Classical spins with off-diagonal terms on the lattice of corner-sharing octahedra, with J₁ and Γ₁

The infinite lattice of corner-sharing octahedra consists of the integer points (x, y, z) with exactly one odd coordinate, with metric R² = x² + y² + z². Each site has a classical unit vector S in three dimensions, and each pair of class 1 has the energy J₁ S·S′ − Γ₁ n_αn_β(S_αS′_β + S_βS′_α). For the separation (x, y, z) from S to S′, n is the shortest integer vector along it, and α, β are the axes on which n is not zero.

class | R² | example | pairs per site
1 | 2 | (1,0,0) to (0,1,0) | 4

Bound the ground-state energy per site, E₀, for (J₁, Γ₁) = (3, 2), (2, −1), (1, 3) and (6, 5).

Lower bounds given as decimals are rounded down. Gaps come from the printed bounds.

The Luttinger–Tisza method relaxes |S| = 1 on every site to ⟨|S|²⟩ = 1 on average. The energy is then a quadratic form in Fourier modes, so E₀ ≥ min λ(k), where λ is the lowest eigenvalue of Λ = ½ Σ M e^(ik·r), summed over the separations r from one sublattice to another, with M the matrix of a bond S·MS′. Here k·r = ux + vy + wz, and the sublattices are those of (0,0,1), (0,1,0) and (1,0,0). The nonzero upper entries are
Λ(1x,2x) = Λ(1y,2y) = Λ(1z,2z) = 2J₁ cos v cos w
Λ(1x,3x) = Λ(1y,3y) = Λ(1z,3z) = 2J₁ cos u cos w
Λ(1x,3z) = Λ(1z,3x) = 2Γ₁ sin u sin w
Λ(1y,2z) = Λ(1z,2y) = 2Γ₁ sin v sin w
Λ(2x,3x) = Λ(2y,3y) = Λ(2z,3z) = 2J₁ cos u cos v
Λ(2x,3y) = Λ(2y,3x) = 2Γ₁ sin u sin v

Symmetric points of the zone, with some exact eigenvalues, are:
k₁ = (0°, 0°, 0°): −2J₁ (×6), 4J₁ (×3)
k₂ = (90°, 0°, 0°): −2J₁ (×3), 0 (×3), 2J₁ (×3)
k₃ = (90°, 90°, 0°): −2Γ₁ (×2), 0 (×5), 2Γ₁ (×2)
k₄ = (90°, 90°, 90°): −2Γ₁ (×5), 2Γ₁ (×3), 4Γ₁

For (3, 2), the largest singular value of M is 5 in class 1, so term by term E₀ ≥ −4·5 = −20.
In floating point, λ = −6, −6, −4, −4 at the symmetric points. The least found is −6, at k₁ and k₂. A grid of N steps along each reciprocal period misses at most B(2π/N)²/8, where B sums bounds on Λ's second derivatives in those phases. With B = 15, the grids N = 8, 64, 128 (refined only where needed, in interval arithmetic) each have the least λ = −6, and so prove E₀ ≥ −7.2, −6.019, −6.0046, in 9 s.
Coplanar spins with periods (2,0,0), (0,2,0), (0,0,2), pointing along [0,−1,−1] at (1,0,0); [−1,0,1] at (0,1,0); [1,1,0] at (0,0,1), have energies per site, coupling by coupling, of (−6, 0) and E = −6. So −6.0046 ≤ E₀ ≤ −6. Relative to the size of the upper bound, the gaps were 233% (terms) and 0.077% (Luttinger–Tisza, all from the grid and rounding).

For (2, −1), the largest singular value of M is 3 in class 1, so term by term E₀ ≥ −4·3 = −12.
Here λ = −4, −4, −2, −4 at the symmetric points. The least found is −4, at k₁, k₂ and k₄. With B = 9, the grids N = 8, 64, 128 each have the least λ = −4, and so prove E₀ ≥ −4.70, −4.011, −4.0028, in 10 s.
Coplanar spins with periods (2,0,0), (0,2,0), (0,0,2), pointing along [−1,0,1] at (1,0,0); [0,−1,−1] at (0,1,0); [1,1,0] at (0,0,1), have energies (−4, 0) and E = −4. So −4.0028 ≤ E₀ ≤ −4. The gaps were 200% (terms) and 0.070% (Luttinger–Tisza, all from the grid and rounding).

For (1, 3), the largest singular value of M is 4 in class 1, so term by term E₀ ≥ −4·4 = −16.
Here λ = −2, −2, −6, −6 at the symmetric points. The least found is −6, at k₃ and k₄. With B = 12, the grids N = 8, 64, 256 each have the least λ = −6, and so prove E₀ ≥ −6.93, −6.015, −6.0010, in 10 s.
Coplanar spins with periods (2,2,0), (2,0,2), (0,2,2), pointing along [−1,−1,0] at (1,0,0); [1,0,−1] at (0,1,0); [0,1,1] at (0,0,1); [1,1,0] at (3,0,0); [−1,0,1] at (2,1,0); [0,−1,−1] at (2,0,1), have energies (0, −6) and E = −6. So −6.0010 ≤ E₀ ≤ −6. The gaps were 167% (terms) and 0.017% (Luttinger–Tisza, all from the grid and rounding).

For (6, 5), the largest singular value of M is 11 in class 1, so term by term E₀ ≥ −4·11 = −44.
Here λ = −12, −12, −10, −10 at the symmetric points. The least found is −12, at k₁ and k₂. With B = 33, the grids N = 8, 64 each have the least λ = −12, and so prove E₀ ≥ −14.6, −12.040, in 7 s.
Coplanar spins with periods (2,0,0), (0,2,0), (0,0,2), pointing along [1,0,1] at (1,0,0); [0,1,−1] at (0,1,0); [−1,−1,0] at (0,0,1), have energies (−12, 0) and E = −12. So −12.040 ≤ E₀ ≤ −12. The gaps were 267% (terms) and 0.33% (Luttinger–Tisza, all from the grid and rounding).